Periodic minorants for the fluxonium potential 4φ² + 10 cos φ + 5 cos 2φ

A Josephson junction shunted by an inductor, at half a flux quantum, has H = 4n² + V in units of its charging energy, with V = 4φ² + 10 cos φ + 5 cos 2φ. Here n = −i d/dφ, and φ runs over the whole line. Bound the two lowest levels, E₀ and E₁.

Bounds, including those on π² and E₁ − E₀, are rounded outwards (lower ones down, upper ones up). Gaps come from the printed numbers.

Replacing the cosines by −15 leaves an oscillator of frequency 8, so E₀ ≥ −11.00 and E₁ ≥ −3.00. To do better, take a whole number M, put z = cos(φ/M), and keep the first J of the positive terms in φ² = M²[2(1 − z) + (1/3)(1 − z)² + (4/45)(1 − z)³ + …], for |φ| ≤ πM. Neumann cuts at ±πM only lower the levels, so in each parity the lesser of the inner level and the least V outside is a lower bound. With M = 1, V > 24.2 outside, as π² > 9.8, and J = 1 gives V ≥ 10z² + 2z + 3 inside. The inner problem's lowest even and odd states ψ have the sign of a factor G, so μₜ = ∫zᵗGψ dφ are moments of a positive measure (Handy and Bessis). Write (H − E)Gh(z) = GR, with primes for d/dz. Then ∫GRψ dφ = 0 is their recursion.
For E₀, with G = 1 and μ₀ = 1:
  R = (4z² − 4)h″ + 4zh′ + (10z² + 2z + 3 − E)h
  10μₜ₊₂ + 2μₜ₊₁ + [(4t² + 3) − E]μₜ − 4t(t − 1)μₜ₋₂ = 0
  μ₂ = −0.3 + 0.1E − 0.2μ₁
  μ₃ = 0.06 − 0.02E − 0.66μ₁ + 0.1Eμ₁
  μ₄ = 1.358 − 0.216E + 0.01E² + 0.512μ₁ − 0.04Eμ₁
At E = 6.97,
  h = z⁴ + z³ − 7z² − 3.1z + 13.8
  h′ = 4z³ + 3z² − 14z − 3.1
  h″ = 12z² + 6z − 14
  R = 10z⁶ + 12z⁵ − 7.97z⁴ − 12.97z³ − 0.41z² + 3.507z + 1.214
R is positive for −1 < z < 1, with minimum 0.18 at z ≈ −0.893. As h > 0 too, the local energy E + R/h exceeds E, and E₀ > 6.97 (Barta).
For E₁, with G = sin(φ/2) and μ₀ = 1:
  R = (4z² − 4)h″ + (8z + 4)h′ + (10z² + 2z + 4 − E)h
  10μₜ₊₂ + 2μₜ₊₁ + [4(t² + t + 1) − E]μₜ + 4tμₜ₋₁ − 4t(t − 1)μₜ₋₂ = 0
  μ₂ = −0.4 + 0.1E − 0.2μ₁
  μ₃ = −0.32 − 0.02E − 1.16μ₁ + 0.1Eμ₁
  μ₄ = 1.984 − 0.316E + 0.01E² − 0.008μ₁ − 0.04Eμ₁
At E = 7.45,
  h = z⁴ − 0.5z³ − 9z² + 2.7z + 23.9
  h′ = 4z³ − 1.5z² − 18z + 2.7
  h″ = 12z² − 3z − 18
  R = 10z⁶ − 3z⁵ − 14.45z⁴ + 2.725z³ + 5.45z² + 0.085z + 0.345
R is positive for −1 < z < 1, with minimum 0.054 at z ≈ −0.809. Also h > 0, so E₁ > 7.45.

The table has the best bounds found for other M and J too, each with an exactly checked h. Diagonalization guides the choice of M, E and the highest moment, and the times leave out the lower orders run first. The gap is from E₀'s lower bound to its best upper bound, which is given below, relative to E₁ − E₀ ≈ 1.60.

M | J | highest moment in either parity | E₀ ≥ | E₁ ≥ | gap | seconds
1 | 1 | 8 | 7.0 | 7.48 | 2.1 | 0.2
1 | 2 | 8 | 9.0 | 9.9 | 0.81 | 0.2
2 | 1 | 16 | 9.78 | 11.13 | 0.32 | 0.3
2 | 3 | 20 | 10.282 | 11.875 | 0.0072 | 0.4
3 | 4 | 32 | 10.29344 | 11.89436 | 8.2×10⁻⁵ | 1
4 | 8 | 40 | 10.293571232 | 11.89458389 | 2.5×10⁻⁸ | 4

For M = 2 and J = 3 the potential is (1800z⁴ − 64z³ − 468z² − 2112z + 1519)/45. Moments up to z⁴, z⁸, z¹², z¹⁶ and z²⁰ give E₀ ≥ 4.7, 9.31, 10.249, 10.281 and 10.282.

From above, a Gaussian of variance v, and φ times it, have the energies
  1/v + 4v + 10 exp(−0.5v) + 5 exp(−2v)
  3/v + 12v + 10(1 − v) exp(−0.5v) + 5(1 − 4v) exp(−2v)

oscillator states of each parity | v | E₀ ≤ | E₁ ≤
1 | 1 | 11.75 | 12.97
4 | 0.5 | 10.2998 | 11.8995
12 | 0.3 | 10.293571272 | 11.89458407
45 | 0.2 | 10.293571273 | 11.89458407

So the best bounds put the transition energy E₁ − E₀ in [1.601012618, 1.601012838].